Which solvable potential comes closest to a Coulomb, logarithmic and linear potential for bottomonium?

In the continuum in three dimensions, H = −0.2∇² + V(r), in GeV and GeV⁻¹, for two quarks of mass 5, with V(r) = −0.25/r + 0.4 ln r + 0.1r. With n radial nodes, bound the levels (n = 2, ℓ = 1), (n = 0, ℓ = 4), (n = 3, ℓ = 0) and (n = 0, ℓ = 6) by pointwise comparison with solvable potentials. Errors, in brackets, are relative to the kinetic energy.

Bounds are rounded outwards (lower ones down, upper ones up). Errors and the gap come from the printed numbers.

Let U be V plus the centrifugal term. If U − W ≥ c everywhere, min–max puts each level above c plus W's level, and U − W ≤ c puts it below. Each c is proved in interval arithmetic, for rounded parameters. Only some of the forms tried are listed. On each side the last is the best, leaving aside any that barely improves on a simpler one. Errors are measured from the middle of the node count's interval.

For n = 2, ℓ = 1, U = −0.25/r + 0.4 ln r + 0.1r + 0.4/r², and a validated node count gives 1.2482 < E < 1.2483, with a kinetic energy near 0.446.
- The Coulomb form, W = 0.2[s(s − 1)/r² − b/r], has the level 0.2[−b²/(2n + 2s)²]. With s = 2 and b = 11.1: W = 0.4/r² − 2.22/r and U − W ≥ 1.3951, tightest at r ≈ 2.9. Adding 0.2[−(11.1/8)²] ≈ −0.3850 gives E ≥ 1.010 (53%).
- The Pöschl–Teller form, W = 0.2[α²s(s − 1)/sinh²(αr) − α²b(b + 1) sech²(αr)], has the level 0.2[−α²(b − s − 2n)²] if b > s + 2n. With α = 0.27, s = 1.56 and b = 9.61: W = 0.012737088/sinh²(0.27r) − 1.486607418 sech²(0.27r) and U − W ≥ 1.4524, tightest at r ≈ 0.84 and 4.6. Adding 0.2[−(0.27·4.05)²] ≈ −0.2391 gives E ≥ 1.213 (7.9%).
- From below, the search found no gain from moving s away from 2 in the Coulomb form.
- The oscillator form, W = 0.2[s(s − 1)/r² + b²r²], has the level 0.2[b(4n + 2s + 1)]. With s = 2 and b = 0.344: W = 0.4/r² + 0.0236672r² and U − W ≤ 0.5178, tightest at r ≈ 4.3. Adding 0.2[0.344·13] ≈ 0.8944 gives E ≤ 1.413 (37%).
- The trigonometric Rosen–Morse form, W = 0.2[s(s − 1)α²/sin²(αr) − bα cot(αr)], has the level 0.2[−b²/(2n + 2s)² + α²(n + s)²] inside a wall at π/α. With α = 0.32, s = 2.72 and b = 8.88: W = 0.095813632/sin²(0.32r) − 0.56832 cot(0.32r) and U − W ≤ 0.9973, tightest at r ≈ 0.97 and 5.0. Adding 0.2[1.5104² − (8.88/9.44)²] ≈ 0.2793 gives E ≤ 1.277 (6.4%).
- From above, the search found no gain from moving s away from 2 in the oscillator form.
The gap is 14%. This is how far the two best curves lie from U:
r | 0.65 | 2.1 | 4.5 | 5.5 | 6.6
probability inside r | 2% | 15% | 51% | 85% | 98%
Pöschl–Teller, below | 0.0348 | 0.0855 | 0.0003 | 0.0204 | 0.0915
trigonometric Rosen–Morse, above | 0.0965 | 0.0517 | 0.0042 | 0.0058 | 0.0832

For n = 0, ℓ = 4, U = −0.25/r + 0.4 ln r + 0.1r + 4/r², and a validated node count gives 1.23105 < E < 1.23106, with a kinetic energy near 0.421.
- Coulomb, with s = 5 and b = 14.3: W = 4/r² − 2.86/r and U − W ≥ 1.5968, tightest at r ≈ 3.5. Adding 0.2[−(14.3/10)²] ≈ −0.4090 gives E ≥ 1.187 (10%).
- Pöschl–Teller, with α = 0.18, s = 4.35 and b = 13.8: W = 0.0944298/sinh²(0.18r) − 1.3234752 sech²(0.18r) and U − W ≥ 1.80751, tightest at r ≈ 4.5. Adding 0.2[−(0.18·9.45)²] ≈ −0.57868 gives E ≥ 1.2288 (0.54%).
- Oscillator, with s = 5 and b = 0.382: W = 4/r² + 0.0291848r² and U − W ≤ 0.4268, tightest at r ≈ 3.8. Adding 0.2[0.382·11] ≈ 0.8404 gives E ≤ 1.268 (8.8%).
- Trigonometric Rosen–Morse, with α = 0.24, s = 6.06 and b = 15.5: W = 0.353244672/sin²(0.24r) − 0.744 cot(0.24r) and U − W ≤ 1.1371, tightest at r ≈ 4.6. Adding 0.2[1.4544² − (15.5/12.12)²] ≈ 0.09595 gives E ≤ 1.2331 (0.49%).

For n = 3, ℓ = 0, U = −0.25/r + 0.4 ln r + 0.1r, and a validated node count gives 1.3368 < E < 1.3369, with a kinetic energy near 0.471.
- Coulomb, with s = 1 and b = 11.1: W = −2.22/r and U − W ≥ 1.3951, tightest at r ≈ 2.9. Adding 0.2[−(11.1/8)²] ≈ −0.3850 gives E ≥ 1.010 (69%).
- Pöschl–Teller, with α = 0.35, s = 0.66 and b = 8.92: W = −0.0054978/sinh²(0.35r) − 2.1679168 sech²(0.35r) and U − W ≥ 1.3369, tightest at r ≈ 0.26 and 4.7. Adding 0.2[−(0.35·2.26)²] ≈ −0.1251 gives E ≥ 1.211 (27%).
- Oscillator, with s = 1 and b = 0.312: W = 0.0194688r² and U − W ≤ 0.6073, tightest at r ≈ 4.9. Adding 0.2[0.312·15] ≈ 0.9360 gives E ≤ 1.544 (44%).
- Trigonometric Rosen–Morse, with α = 0.34, s = 1.74 and b = 6.97: W = 0.029769312/sin²(0.34r) − 0.47396 cot(0.34r) and U − W ≤ 1.0077, tightest at r ≈ 0.57 and 5.5. Adding 0.2[1.6116² − (6.97/9.48)²] ≈ 0.41134 gives E ≤ 1.420 (18%).

For n = 0, ℓ = 6, U = −0.25/r + 0.4 ln r + 0.1r + 8.4/r², and a validated node count gives 1.51597 < E < 1.51598, with a kinetic energy near 0.468.
- Coulomb, with s = 7 and b = 21.2: W = 8.4/r² − 4.24/r and U − W ≥ 1.9377, tightest at r ≈ 4.6. Adding 0.2[−(21.2/14)²] ≈ −0.4586 gives E ≥ 1.479 (7.9%).
- Pöschl–Teller, with α = 0.13, s = 6.18 and b = 21.1: W = 0.108201912/sinh²(0.13r) − 1.5761278 sech²(0.13r) and U − W ≥ 2.26723, tightest at r ≈ 3.7 and 5.9. Adding 0.2[−(0.13·14.92)²] ≈ −0.75241 gives E ≥ 1.5148 (0.25%).
- Oscillator, with s = 7 and b = 0.311: W = 8.4/r² + 0.0193442r² and U − W ≤ 0.6103, tightest at r ≈ 4.9. Adding 0.2[0.311·15] ≈ 0.9330 gives E ≤ 1.544 (6.0%).
- Trigonometric Rosen–Morse, with α = 0.19, s = 8.44 and b = 22.1: W = 0.453369792/sin²(0.19r) − 0.8398 cot(0.19r) and U − W ≤ 1.34571, tightest at r ≈ 3.6. Adding 0.2[1.6036² − (22.1/16.88)²] ≈ 0.17148 gives E ≤ 1.5172 (0.26%).

By these comparisons, the step from (n = 0, ℓ = 4) up to (n = 2, ℓ = 1) is between −0.021 and 0.049, which leaves their order open.